Consistent marginals for the spin-3/2 XX J₁–J₂ chain with a field along x

Each site n ∈ ℤ has a spin Sₙ of length 3/2 (ħ = 1), and

H = Σₙ [SˣₙSˣₙ₊₁ + SʸₙSʸₙ₊₁ + 2 (SˣₙSˣₙ₊₂ + SʸₙSʸₙ₊₂) − 3 Sˣₙ].

Bound the ground-state energy per site, e, by requiring a cluster's density matrix to look translation invariant.

Gaps and percentages come from the printed, rounded numbers, unless stated otherwise.

On S₁S₂S₃, sharing each term equally among its copies gives

K = (1/2) (Sˣ₁Sˣ₂ + Sʸ₁Sʸ₂ + Sˣ₂Sˣ₃ + Sʸ₂Sʸ₃) + 2 (Sˣ₁Sˣ₃ + Sʸ₁Sʸ₃) − Sˣ₁ − Sˣ₂ − Sˣ₃,

whose translates add up to H. The lowest of the 64 levels of K is −7.1162. So e ≥ −7.117 (bounds are verified and rounded outwards). Averaged over translations, the true state has the same reduced density matrix (marginal) on S₁S₂ and S₂S₃, and minimizing ⟨K⟩ under that condition raises the bound to −5.786. To see what matters, each row below requires one more operator to have the same mean on all its copies in the cluster. Each was picked for its gain and simplicity, from up to 13 tried at that step. Any last rows that gained almost nothing are left out.

operator | copies' means in the previous optimal density matrix | e ≥ | part of the full gain so far | lost if only this row is dropped (from unrounded values)
Sˣₙ | 0.01, 1.50, 0.01 | −5.877 | 93% | 3%
(Sˣₙ)² | 1.29, 2.18, 1.29 | −5.846 | 95% | 2%
Sˣₙ(Sˣₙ₊₁)² | 0.31, 0.48 | −5.843 | 96% | 1%
(Sˣₙ)²Sˣₙ₊₁ | 0.43, 0.17 | −5.836 | 96% | 1%
Sˣₙ(Sᶻₙ₊₁)² | 0.04, 0.16 | −5.834 | 96% | 0.7%
(Sᶻₙ)²Sˣₙ₊₁ | 0.15, −0.04 | −5.824 | 97% | 0.7%

The multipliers of these conditions add terms that cancel between translates. Rounded, they give the certificate

K′ = 0.5 (Sˣ₁Sˣ₂ + Sʸ₁Sʸ₂) + 0.5 (Sˣ₂Sˣ₃ + Sʸ₂Sʸ₃) + 2 (Sˣ₁Sˣ₃ + Sʸ₁Sʸ₃) − 1.2 Sˣ₁ − 0.6 Sˣ₂ − 1.2 Sˣ₃ − 0.1 Sˣ₁(Sˣ₂)² + 0.1 Sˣ₂(Sˣ₃)² + 0.1 (Sˣ₁)²Sˣ₂ − 0.1 (Sˣ₂)²Sˣ₃ − 0.1 Sˣ₁(Sᶻ₂)² + 0.1 Sˣ₂(Sᶻ₃)² + 0.1 (Sᶻ₁)²Sˣ₂ − 0.1 (Sᶻ₂)²Sˣ₃.

The multiplier of (Sˣₙ)² rounds to zero. The lowest of the 64 levels of K′ is −5.9127. So e ≥ −5.913. The last row's −5.824 uses the multipliers before rounding, and the full −5.786 uses all the conditions, in separate certificates.

Matrix-product states of bond dimension χ give e ≤ −4.94999 (χ = 2), −5.093 (χ = 4), −5.213 (χ = 8), −5.229 (χ = 16) and −5.230 (χ = 32). The best product state found has −4.950, so the correlation energy is about 0.280. The table's three lower bounds impose no condition, equal means for the terms of H, and equal marginals. The gap from the third to −5.230 is given relative to the correlation energy.

cluster | states | no condition | terms of H | marginals | gap | time
S₁S₂S₃ | 64 | −7.117 | −5.877 | −5.786 | 199% | 0.04 s
S₁…S₄ | 256 | −6.248 | −5.816 | −5.737 | 181% | 4 s

Hence −5.737 ≤ e ≤ −5.230. The lower bound comes from the marginals on S₁…S₄, by a separate certificate that is not printed. On S₁…S₄, operators outside H close 13% of the gap left at −5.816.

uncertified mean | optimum on 3 spins | on 4 | trial state
SˣₙSˣₙ₊₁ + SʸₙSʸₙ₊₁ | −0.149 | 0.002 | −0.009
SˣₙSˣₙ₊₂ + SʸₙSʸₙ₊₂ | −2.601 | −2.704 | −2.227
Sˣₙ | 0.144 | 0.110 | 0.256
(Sˣₙ)² | 1.393 | 1.424 | 1.011
Sˣₙ(Sˣₙ₊₁)² | 0.239 | 0.162 | 0.247
(Sˣₙ)²Sˣₙ₊₁ | 0.239 | 0.162 | 0.247
Sˣₙ(Sᶻₙ₊₁)² | 0.087 | 0.074 | 0.181
(Sᶻₙ)²Sˣₙ₊₁ | 0.087 | 0.074 | 0.181

The optimum has entropy 2.02 bits on S₁S₂S₃ but 3.36 on S₁S₂, a drop that no translation-invariant state can have. On S₁…S₄ the drop is 1.7 bits.

With coefficient g on O = Sˣₙ, equal marginals within S₁S₂S₃ and freshly optimized trial states with χ ≤ 16 give:

g | e ≥ | e ≤ | product state | gap | ⟨O⟩ at the optimum | in the trial state
−0.75 | −5.630 | −4.881 | −4.657 | 334% | 0.018 | 0.032
−1.5 | −5.651 | −4.947 | −4.711 | 298% | 0.042 | 0.120
−3 | −5.786 | −5.229 | −4.950 | 200% | 0.144 | 0.257
−4.5 | −6.095 | −5.724 | −5.512 | 175% | 0.278 | 0.404
−6 | −6.674 | −6.445 | −6.300 | 158% | 0.519 | 0.557